A quantum dot of 21 unit cubes in three layers

Layer 1:
· A B · ·
· C D · ·
E F G · ·
· H · · ·

Layer 2:
· I J · ·
K L M N O
P Q R S ·
· T · · ·

Layer 3:
· · · · ·
· · · · ·
· U · · ·
· · · · ·

Layers are stacked along z, with x to the right and y up the page. Bound the lowest eigenvalue λ of the continuum −∇² in the union of A to U, with ψ = 0 on its surface. Where is the coarse lower bound's slack?

Bounds are rounded outwards (lower ones down, upper ones up). Gaps come from the printed bounds.

Enlarging the dot lowers λ, so the enclosing 5×4×3 box gives λ ≥ π²(1/25 + 1/16 + 1/9) ≥ 2.108. The ball of the same volume 21, with a radius just under 1.7115, lies lower too (Faber–Krahn), so λ ≥ π²/1.7115² ≥ 3.369. Along a wall-to-wall chord of length ℓ, the kinetic energy is at least π²/ℓ² per unit probability. Summed over the axis-parallel chords through a point, 1/ℓ² is 1/16 + 1/16 + 1/9 = 17/72 in Q; 1/16 + 1/9 + 1/9 = 41/144 in F; 1/25 + 1/16 + 1/4 = 141/400 in L; 1/25 + 1/9 + 1/4 = 361/900 in M; 1/16 + 1/9 + 1/4 = 61/144 in R; 1/9 + 1/9 + 1/4 = 17/36 in G; and no less in A, B, C, D, E, H, I, J, K, N, O, P, S, T and U. So λ ≥ 17π²/72 ≥ 2.330.

A plane section, which costs at least its own lowest level (certified separately), can replace two of the chords. Each cube then pays for its section and for the chord normal to it.

normal | sections and their lower bounds | a cheapest cube | λ ≥
x | ACFHILQTU 2.88; BDGJMR 3.56; EKP 9.58; NS 12.33; O 19.73 | L: 2.88 + π²/25 | 3.27
y | EFGPQRSU 3.20; CDKLMNO 4.48; ABIJ 4.93; HT 12.33 | F: 3.20 + π²/16 | 3.81
z | IJKLMNOPQRST 2.17; ABCDEFGH 3.35; U 19.73 | Q: 2.17 + π²/9 | 3.26

The inscribed 2×3×2 box ABCDFGIJLMQR gives λ ≤ 11π²/18 ≤ 6.032. A better trial state mixes the normalized ground states of four boxes, each extended by zero: u₁ on ABCDFGIJLMQR (2×3×2, level 6.032), u₂ on ACFHILQT (1×4×2, level 12.96), u₃ on KLMNPQRS (4×2×1, level 12.96) and u₄ on EFGPQR (3×1×2, level 13.44). Where they overlap, (∫uᵢuⱼ, ∫∇uᵢ·∇uⱼ) is (0.534, 2.97) for u₁u₂; (0.412, 1.73) for u₁u₃; (0.290, 1.36) for u₁u₄; (0.295, 1.10) for u₂u₃; (0.415, 1.74) for u₂u₄; (0.321, 1.79) for u₃u₄. These are rounded to the safe side, and ψ = 20u₁ + u₂ + 2u₃ + u₄ has ∫ψ² ≥ 475.214 and ∫|∇ψ|² ≤ 2817.68, so λ ≤ 5.930.

Hersch's method gives each shared face its own number p, and adds p∫ψ² over that face to the energy on one side and −p∫ψ² on the other, which changes nothing in total. Each cube then separates into intervals with these Robin coefficients at their ends (∞ at walls), and λ is at least the lowest cube's level. The table gives each interval's two coefficients and its ground state, with rounded constants and coordinates measured within the cube, and adds up the exact levels, each rounded down.

cube | x ends: ground state | y | z | level ≥
A | (∞, 0): sin(πx/2) | (−0.8, ∞): sin(0.759(1−y)) | (∞, −0.1): sin(1.50z) | 2.46 + 0.57 + 2.26 = 5.29
B | (0, ∞): cos(πx/2) | (−0.9, ∞): sin(0.542(1−y)) | (∞, 0): sin(πz/2) | 2.46 + 0.29 + 2.46 = 5.21
C | (∞, 0.1): sin(1.63x) | (0, 0.8): cos(0.791y) | (∞, −0.3): sin(1.35z) | 2.66 + 0.62 + 1.82 = 5.10
D | (−0.1, ∞): sin(1.50(1−x)) | (0.3, 0.9): cos(1.01y − 0.29) | (∞, −0.3): sin(1.35z) | 2.26 + 1.02 + 1.82 = 5.10
E | (∞, −2.2): sinh(2.14x) | (∞, ∞): sin(πy) | (∞, −1): z | −4.58 + 9.86 = 5.28
F | (2.2, 0.4): sin(1.32x + 0.54) | (2.5, 0): cos(1.14(1−y)) | (∞, −0.2): sin(1.43z) | 1.75 + 1.30 + 2.05 = 5.10
G | (−0.4, ∞): sin(1.26(1−x)) | (∞, −0.3): sin(1.35y) | (∞, −0.3): sin(1.35z) | 1.59 + 1.82 + 1.82 = 5.23
H | (∞, ∞): sin(πx) | (∞, −2.5): sinh(2.46y) | (∞, −0.3): sin(1.35z) | 9.86 − 6.08 + 1.82 = 5.60
I | (∞, 0): sin(πx/2) | (−1, ∞): (1−y) | (0.1, ∞): sin(1.63(1−z)) | 2.46 + 2.66 = 5.12
J | (0, ∞): cos(πx/2) | (−0.9, ∞): sin(0.542(1−y)) | (0, ∞): cos(πz/2) | 2.46 + 0.29 + 2.46 = 5.21
K | (∞, −2.4): sinh(2.36x) | (−0.7, ∞): sin(0.921(1−y)) | (∞, ∞): sin(πz) | −5.56 + 0.84 + 9.86 = 5.14
L | (2.4, 0.1): sin(1.19x + 0.46) | (0, 1): cos(0.860y) | (0.3, ∞): sin(1.74(1−z)) | 1.42 + 0.74 + 3.03 = 5.19
M | (−0.1, 2.9): sin(1.11(1−x) + 0.37) | (0.2, 0.9): cos(0.959y − 0.21) | (0.3, ∞): sin(1.74(1−z)) | 1.24 + 0.91 + 3.03 = 5.18
N | (−2.9, 3.8): sinh(2.90(1−x) + 1.0) | (0.7, ∞): sin(1.92(1−y)) | (∞, ∞): sin(πz) | −8.40 + 3.68 + 9.86 = 5.14
O | (−3.8, ∞): sinh(3.80(1−x)) | (∞, ∞): sin(πy) | (∞, ∞): sin(πz) | −14.42 + 9.86 + 9.86 = 5.30
P | (∞, −1.7): sinh(1.55x) | (∞, 0.7): sin(1.92y) | (1, ∞): sin(2.03(1−z)) | −2.42 + 3.68 + 4.11 = 5.37
Q | (1.7, 0.7): cos(1.37x − 0.89) | (2.8, 0): cos(1.17(1−y)) | (0.2, 3.8): sin(1.37(1−z) + 0.35) | 1.86 + 1.37 + 1.87 = 5.10
R | (−0.7, 2.4): sin(0.113(1−x) + 0.047) | (∞, −0.2): sin(1.43y) | (0.3, ∞): sin(1.74(1−z)) | 0.01 + 2.05 + 3.03 = 5.09
S | (−2.4, ∞): sinh(2.36(1−x)) | (∞, −0.7): sin(0.921y) | (∞, ∞): sin(πz) | −5.56 + 0.84 + 9.86 = 5.14
T | (∞, ∞): sin(πx) | (∞, −2.8): sinh(2.78y) | (0.3, ∞): sin(1.74(1−z)) | 9.86 − 7.72 + 3.03 = 5.17
U | (∞, ∞): sin(πx) | (∞, ∞): sin(πy) | (−3.8, ∞): sinh(3.80(1−z)) | 9.86 + 9.86 − 14.42 = 5.30

Hence λ ≥ 5.09, set by R, which beats the planes' 3.81. Subdividing tightens this. Each row below uses the optimal p on its grid for the lower bound, and Rayleigh–Ritz with piecewise triquadratic functions for the upper one. Graded parts grow as 1:3:5 from both ends.

parts per side | numbers p | functions | lower | upper | gap/upper | time
1 | 33 | 71 | 5.16 | 5.60 | 7.9% | 8 ms
2 equal | 384 | 911 | 5.27 | 5.52 | 4.5% | 40 ms
4 equal | 3552 | 8927 | 5.37 | 5.50 | 2.4% | 0.7 s
4 graded | 3552 | 8927 | 5.406 | 5.486 | 1.5% | 0.7 s
6 graded | 12528 | 32111 | 5.440 | 5.481 | 0.75% | 9.1 s

With undivided cubes, the best p makes all 21 levels equal, and their Lagrange multipliers act as probabilities. On the best trial state the 21 inequalities have a total slack of 5.481 − 5.16 ≈ 0.32. The shares, uncertified, are:

cube | multiplier | trial probability | slack
L | 15.2% | 15.7% | 20.4%
M | 12.9% | 13.9% | 13.4%
C | 11.7% | 12.7% | 3.8%
D | 10.6% | 11.7% | 1.3%
Q | 13.6% | 11.1% | 23.9%
F | 9.4% | 8.4% | 15.4%
R | 6.4% | 6.4% | 5.9%
G | 4.8% | 5.1% | 1.6%
I | 2.7% | 3.2% | 0.5%
J | 2.6% | 3.1% | 0.4%
A | 2.5% | 3.0% | 0.1%
B | 2.4% | 3.0% | 0.1%
P | 1.5% | 0.8% | 3.2%
K | 0.9% | 0.4% | 3.2%
E | 0.7% | 0.4% | 1.6%
T | 0.6% | 0.3% | 0.9%
N | 0.5% | 0.3% | 1.8%
H | 0.4% | 0.2% | 0.6%
S | 0.3% | 0.2% | 0.7%
U | 0.3% | 0.1% | 1.2%
O | <0.1% | <0.1% | <0.1%